Free energy of the hard-core lattice gas on the edge-decorated triangular lattice with two types of bond

The infinite edge-decorated triangular lattice has sites A, B, C and D in each cell (x,y). With a bare letter meaning cell 0, the bonds of type 1 are the translates of A–B, A–B(−1,0), B–C and B–C(1,−1); those of type 2 are the translates of B–D and B–D(0,−1). Each site holds n = 0 or 1 particles. The Boltzmann weight has a factor (1 − nᵢnⱼ) for each bond of type 1, (3/2)^(nᵢnⱼ) for each bond of type 2 and 2^nᵢ for each site. Z sums these weights on a box of N sites with free boundaries. Bound p = lim (ln Z)/N, which is −βf per site.

Bounds are rounded outwards (lower ones down, upper ones up). Gaps and percentages come from the printed numbers.

Give the states 0, 1 independent probabilities (1/3, 2/3) on A, C and D; (1, 0) on B, which breaks no exclusion. By Gibbs–Bogoliubov, p is at least any state's entropy plus its mean log weight, here 0.4774 + (1/2) ln 2, so p ≥ 0.8239.

Order the sites by y, then x, then letter, and write the weight as a product of one factor W per site, which depends on that site and on a few earlier ones, its shield. Summing over the last site turns its W into a number R(shield), and so on backwards, so each site multiplies Z by between min R and max R. Moving a positive factor from some sites in one W to their translates in another leaves p unchanged, and can make R more even. Each site is numbered 0, and its shield 1, 2, … is the first k of its list, but always includes those before the semicolon, with which it interacts.
A: B(−1,0); C(1,−1), D(0,−1), C(2,−1), D(−1,0), D(1,−1), C(−1,0), C(3,−1), D(−2,0), D(2,−1)
B: A, C(1,−1), D(0,−1); C(2,−1), D(−1,0), D(1,−1), C(−1,0), C(3,−1), D(−2,0), D(2,−1)
C: B; D(−1,0), C(−1,0), D(−2,0), C(2,−1), C(−2,0), D(1,−1), D(−3,0), C(3,−1), C(−3,0)
D: B; C, C(2,−1), D(−1,0), D(1,−1), C(3,−1), C(−1,0), D(2,−1), D(−2,0), C(4,−1)
States that break an exclusion within the shield cannot occur, and are left out.

With nothing moved, only the sites that interact with site 0 matter.
A: W = (1 − n₀n₁) · 2^n₀, so R(0) = 1 + 2 = 3, R(1) = 1.
B: W = (1 − n₀n₁)(1 − n₀n₂) · (3/2)^(n₀n₃) · 2^n₀, so R(000) = 1 + 2 = 3, R(001) = 1 + 3 = 4, and otherwise R = 1.
C: W = (1 − n₀n₁) · 2^n₀, so R(0) = 1 + 2 = 3, R(1) = 1.
D: W = (3/2)^(n₀n₁) · 2^n₀, so R(0) = 1 + 2 = 3, R(1) = 1 + 3 = 4.
Hence 1 × 1 × 1 × 3 ≤ e^(4p) ≤ 3 × 4 × 3 × 4, and 0.274 ≤ p ≤ 1.243.

At k = 1, move factors from 1 of A to 0 of B; 1 of B to 0 of A; 2 of B to 0 of C; 1 of C to 0 of B and 1 of D to 0 of B.
A: W = (1 − n₀n₁) · 2^n₀ · (13/5)^n₁ · (4/5)^n₀, and R = 1 + 8/5 = 13/5 always.
B: W = (1 − n₀n₁)(1 − n₀n₂) · (3/2)^(n₀n₃) · 2^n₀ · (5/13)^(2n₀) · (5/4)^(n₁ + n₂) · (4/3)^n₀, so R(000) = 1 + 200/507 = 707/507, R(001) = 1 + 100/169 = 269/169, R(110) = R(111) = 25/16, and otherwise R = 5/4.
C: W = (1 − n₀n₁) · 2^n₀ · (4/5)^n₀ · (13/5)^n₁, and R = 1 + 8/5 = 13/5 always.
D: W = (3/2)^(n₀n₁) · 2^n₀ · (3/4)^n₁, and R = 1 + 2 = 3 always.
Hence 13/5 × 5/4 × 13/5 × 3 ≤ e^(4p) ≤ 13/5 × 269/169 × 13/5 × 3, and 0.808 ≤ p ≤ 0.869.

At k = 4, move factors from 1 of A to 0 of B; 2 of A to 0 of C; 1 of B to 0 of A; 2 of B to 0 of C; 1 of C to 0 of B; 1 of D to 0 of B; 1,2 of A to 0,4 of B and 1,2 of B to 0,2 of A.
A: W = (1 − n₀n₁) · 2^n₀ · (22/9)^n₁ · (10/11)^(−n₁n₂ + n₂) · (13/18)^n₀ · (34/29)^(n₀n₂), so R(0100) = R(0101) = R(0110) = R(0111) = 0.909 + 1.540 = 2.449, and otherwise R = 2.444.
B: W = (1 − n₀n₁)(1 − n₀n₂) · (3/2)^(n₀n₃) · 2^n₀ · (9/22)^n₀ · (18/13)^(n₁ + n₂) · (5/13)^n₀ · (4/3)^n₀ · (10/11)^(n₀n₄) · (29/34)^(n₁n₂), so R(0000) = 1 + 0.420 = 1.420, R(0001) = 1 + 0.381 = 1.381, R(0010) = 1 + 0.629 = 1.629, R(0011) = 1 + 0.572 = 1.572, R(1100) = R(1101) = R(1110) = R(1111) = 1.635, and otherwise R = 1.385.
C: W = (1 − n₀n₁) · 2^n₀ · (11/10)^n₀ · (13/18)^n₀ · (13/5)^n₁, so R(1000) = R(1001) = R(1010) = R(1011) = R(1100) = R(1101) = R(1110) = R(1111) = 13/5, and otherwise R = 233/90.
D: With the exclusion already obeyed on 1–2, W = (3/2)^(n₀n₁) · 2^n₀ · (3/4)^n₁, and R = 1 + 2 = 3 always.
Hence, rounding outwards, 2.444 × 1.381 × 233/90 × 3 ≤ e^(4p) ≤ 2.449 × 1.636 × 13/5 × 3, and 0.816 ≤ p ≤ 0.861.

Next, arbitrary moved factors are optimized for each side separately, the lower one by a local search. The upper bound is then the Markov entropy decomposition, which replaces the entropy per site by that of a site given its shield. Gaps are relative to Δ ≈ 0.837, the midpoint of the best bounds.
k | shield states | p ≥ | p ≤ | gap/Δ | time
1 | 14 | 0.823 | 0.867 | 5.3% | 0.2 s
2 | 19 | 0.8330 | 0.8428 | 1.2% | 0.2 s
3 | 30 | 0.8354 | 0.8408 | 0.65% | 0.2 s
4 | 60 | 0.8362 | 0.8382 | 0.24% | 0.2 s
6 | 240 | 0.83685 | 0.83774 | 0.11% | 0.4 s
8 | 896 | 0.83703 | 0.83728 | 0.030% | 2 s
10 | 3,584 | 0.837108 | 0.837203 | 0.011% | 35 s

The table's lower bounds first beat the product state's at k = 2. The Bethe approximation, 0.837106, lies 0.00024% of Δ below the best lower bound. At k = 6, the upper bound is 1.243 with nothing moved, 0.8664 with one-site factors, 0.84157 with pairs, 0.83812 with triples, 0.83776 with four-site factors and 0.83774 with all.

The local distribution that attains the k = 10 upper bound has, uncertified, ⟨nᵢnⱼ⟩ = 0.050 on type 2 and ⟨nᵢ⟩ = 0.479, against 0 and 0.500 in the product state. With the weight 2^(nᵢ) changed to w^(nᵢ), the bounds on p are these.
w | product state ≥ | k = 6 ≥ | k = 6 ≤
5/4 | 0.608 | 0.6315 | 0.6329
3/2 | 0.687 | 0.7063 | 0.7077
5/3 | 0.735 | 0.7523 | 0.7536
2 | 0.823 | 0.83685 | 0.83774
5/2 | 0.939 | 0.94844 | 0.94901
3 | 1.039 | 1.04601 | 1.04636
5 | 1.343 | 1.345908 | 1.345963